Temple's bound for Li₃He₂H₃¹⁵⁺ as a piece of the simple cubic lattice

Nuclei 1–8, of charges 3, 1, 3, 1, 3, 1, 2, 2, are fixed at (0,0,0), (0,1,0), (0,1,1), (1,0,0), (1,0,1), (1,1,1), (1,2,1) and (2,1,1), in units of 0.8. An electron in ℝ³, at distances r₁, …, r₈ from them, has H = −½Δ − 3/r₁ − 1/r₂ − 3/r₃ − 1/r₄ − 3/r₅ − 1/r₆ − 2/r₇ − 2/r₈ in atomic units. We enclose its ground energy E from a trial function's mean ⟨H⟩ and variance σ².

Bounds are rounded outwards (lower ones down, upper ones up), and gaps come from the printed numbers. Each basis's ⟨H⟩ and Eckart's numerator are rounded up, and ρ and Eckart's denominator down.

The point group Cs makes the sites within {2,4}, {3,5} and {7,8} equivalent. The distances, which the sums use unrounded, are
site | to 1 | to 2 | to 3 | to 4 | to 5 | to 6 | to 7 | to 8 | others' charge/distance, summed | ⟨H⟩ in its 1s orbital
1 | 0 | 0.8 | 1.13 | 0.8 | 1.13 | 1.39 | 1.96 | 1.96 | 10.6 | −15.0
2 | 0.8 | 0 | 0.8 | 1.13 | 1.39 | 1.13 | 1.39 | 1.79 | 14.0 | −10.8
3 | 1.13 | 0.8 | 0 | 1.39 | 1.13 | 0.8 | 1.13 | 1.6 | 11.5 | −15.9
6 | 1.39 | 1.13 | 0.8 | 1.13 | 0.8 | 0 | 0.8 | 0.8 | 16.4 | −11.7
7 | 1.96 | 1.39 | 1.13 | 1.79 | 1.6 | 0.8 | 0 | 1.13 | 10.4 | −12.0

The ground state has no node, so the group leaves it unchanged, and all trial functions below are invariant too. If ρ is at most the next level of that symmetry, then ⟨(H−E)(H−ρ)⟩ ≥ 0, so E ≥ ⟨H⟩ − σ²/(ρ − ⟨H⟩) once ⟨H⟩ < ρ. Birman–Schwinger with N Sturmian shells on each of the 8 sites and a bounded tail certifies these floors under the first three such levels:
N | lowest | second | third | time
2 | −27.1 | −26.9 | −22.4 | 20 ms
4 | −18.5 | −16.9 | −14.3 | 40 ms
6 | −17.8 | −15.3 | −13.5 | 0.1 s
8 | −17.7 | −15.1 | −13.3 | 0.8 s
9 | −17.60 | −14.97 | −13.26 | 1.4 s
So take ρ = −15.

As a first trial function u, add up
5e^(−6r₁²);
2e^(−6rᵢ²) for i = 2,4;
10e^(−6rᵢ²) for i = 3,5;
4e^(−0.8r₆²) + 5e^(−6r₆²);
−e^(−0.8rᵢ²) + e^(−6rᵢ²) for i = 7,8.
With T = −½Δ and V = T − H, normalized u has ⟨T⟩ = 3.65, ⟨V⟩ = 20.41, ‖Tu‖² = 43.2, 2⟨Tu,Vu⟩ = 198.1 and ⟨V²⟩ = 464.6. So ⟨H⟩ is in [−16.76, −16.75] and σ² = ‖Hu‖² − ⟨H⟩² ≈ 43.2 − 198.1 + 464.6 − 280.7, from unrounded integrals, is at most 29.1, which gives E ≥ −16.76 − 29.1/1.75 ≥ −33.4.

Now give each site Gaussians with exponents 0.15×2.5ʲ, j = 0–31 for s, 1–10 for p, 1–6 for d and 2–4 for f, and keep their combinations of that symmetry; the interval integrals take 24 s. Temple uses the Ritz vector, and Lehmann's bound is Temple's maximized over the basis, which grows in j or in angular momentum, whichever gives the smaller σ². The split is the percentage of σ² within 0.05 of a site, from 0.05 to 0.5, and beyond 0.5 (uncertified).
basis | size | ⟨H⟩ | σ² ≤ | split | Temple | Lehmann | its gap/(−E)
s, j≤3 | 20 | −16.82 | 19.1 | 34/52/14 | −27.4 | −25.6 | 50%
sp, j≤3 | 59 | −17.14 | 16.1 | 41/52/7 | −24.7 | −23.1 | 34%
sp, j≤6 | 113 | −17.51 | 12.6 | 86/13/1 | −22.6 | −20.9 | 19%
sp, j≤10 | 185 | −17.529 | 2.87 | 90/5/5 | −18.67 | −18.51 | 5.6%
sp, j≤15 | 210 | −17.529 | 0.564 | 49/23/28 | −17.76 | −17.73 | 1.1%
spd, j≤15 | 336 | −17.543 | 0.287 | 95/2/3 | −17.66 | −17.66 | 0.67%
spd, j≤20 | 361 | −17.5437 | 0.0429 | 65/15/20 | −17.561 | −17.560 | 0.093%
spd, j≤25 | 386 | −17.54376 | 0.0182 | 17/36/47 | −17.5510 | −17.5499 | 0.035%
spdf, j≤25 | 473 | −17.54417 | 0.00371 | 77/14/9 | −17.5457 | −17.5456 | 0.0082%
spdf, j≤31 | 503 | −17.544179 | 0.00110 | 21/49/30 | −17.54462 | −17.54455 | 0.0021%
In the last row Temple's bound is 0.00110/2.54 ≈ 0.00043 under ⟨H⟩, and beats the Sturmian floor −17.60.

Raising the top exponent from 139698 to 1.4×10⁷ divides σ² by 6.7 and lifts Temple's bound by 0.099, while the unrounded ⟨H⟩ moves by 7×10⁻⁸. A missing cusp costs variance in proportion to (charge × ψ)² at the site. The best ψ has |ψ| = 0.95 at {1}, |ψ| = 0.37 at {2,4}, |ψ| = 1.6 at {3,5}, |ψ| = 0.70 at {6} and |ψ| = 0.17 at {7,8}, which, counting every site, predicts shares of 15%, <1%, 83%, 1% and <1%; within 0.05 of the sites, the row spd, j≤15 has 14%, <1%, 84%, 1% and <1%.

Leaving out some of the 503 functions moves the two unrounded bounds as follows:
left out | ⟨H⟩ rises by | Lehmann falls by
j>10 | 6.8×10⁻⁵ | 0.86
exponents up to 0.375 | 7.2×10⁻⁷ | 7.6×10⁻⁶
p | 0.0065 | 0.11
d | 0.0066 | 0.045
f | 0.00041 | 0.0043
those on {1} | 0.034 | 0.027
those on {2,4} | 0.0025 | 0.049
those on {3,5} | 0.22 | 0.80
those on {6} | 0.0041 | 0.065
those on {7,8} | 0.0017 | 0.016

The second level's floor from N = 2, −26.9, is under E itself and can't serve as ρ. With ρ = −16.9 from N = 4, Temple's last gap would be 0.0017 in place of 0.00043. Lehmann's method with two levels under ρ = −13.3 gives E ≥ −17.54440. Its floor for the second level of this symmetry, with the second Ritz value, puts that level in [−14.85456, −14.85391], which is [2.68961, 2.69049] above E. By Eckart's inequality, at most (⟨H⟩ − E)/(ρ − E) ≤ 0.00023/2.54 ≤ 9.1×10⁻⁵ of the last Ritz vector's squared norm lies outside the true state. Altogether −17.5444 ≤ E ≤ −17.544179.